Critical couplings of two, three and many bosons with the attraction r·e^(−r)

In the 3D continuum (ħ = 1), N bosons have H = Σ pᵢ²/2 − gΣ v(rᵢⱼ), with v = r·e^(−r). Let g(N) be the infimum of the g at which H takes negative values. Bound g(3), and compare with g(2).

Final and intermediate bounds are rounded outwards (lower ones down, upper ones up), with the terms of ⟨v⟩ rounded down and the closing ranges of g inwards. Gaps come from the printed bounds.

1. Reduction to a pair. Since Σ pᵢ² ≥ Σ (pᵢ − pⱼ)²/N, H is at least 2/N of a sum of two-body Hamiltonians with coupling Ng/2. So g(N) ≥ 2g(2)/N. As v ≥ 0, by Birman and Schwinger 1/g(2) is the largest eigenvalue of the s-wave kernel K = √v(r)·min(r, r′)·√v(r′) on r > 0. No eigenvalue is negative, so the largest lies between tr K²/tr K and √(tr K²) ≤ tr K.

2. The trace. tr K = ∫rv dr = 2, so g(2) ≥ 0.5 and g(3) ≥ 2·0.5/3 = 1/3 ≥ 0.333.

3. The trace of the square. tr K² = 2∫vI dr, where I = ∫₀ʳ s²v ds = 6 − (6 + 6r + 3r² + r³)e^(−r). Collecting equal exponents, tr K² = 2(6 − 39/8) = 9/4. So 0.6666 ≤ 1/√(tr K²) ≤ g(2) ≤ tr K/tr K² ≤ 0.8889, and g(3) ≥ 2·0.6666/3 ≥ 0.444.

4. Three bosons. In exp(−(1/8)(r₁₂ + r₁₃ + r₂₃)), integrating out the third particle gives r₁₂ the density (r²/56 + r³/224 + r⁴/2688)e^(−r/2), so ⟨v⟩ ≥ 0.021164 + 0.014109 + 0.003919 = 0.039192. By parts, the kinetic energy for each pair is (1/8)⟨1/r⟩ = 5/224, and ⟨H⟩ < 0 once g⟨v⟩ exceeds it. So g(3) ≤ (5/224)/0.039192 ≤ 0.570.

5. Many bosons. With all in e^(−r/3), r₁₂ has the density (r²/54 + r³/81 + 2r⁴/729)e^(−2r/3), so ⟨v⟩ ≥ 0.0144 + 0.02304 + 0.01536 = 0.0528. The relative kinetic energy is (1/18)(N − 1), against gN(N − 1)⟨v⟩/2. So N·g(N) ≤ (1/9)/0.0528 ≤ 2.105, while step 1 gives N·g(N) ≥ 1.3332.

Result: 0.444 ≤ g(3) ≤ 0.570. Relative to the lower bound on g(2), 0.6666, the gaps are 35.6% (trace) and 18.9% (trace of the square). For 0.570 < g < 0.6666, three bind and two don't. For 0.421 < g < 0.444, five have negative energy and three don't. Numerically g(2) ≈ 0.6767 (uncertified).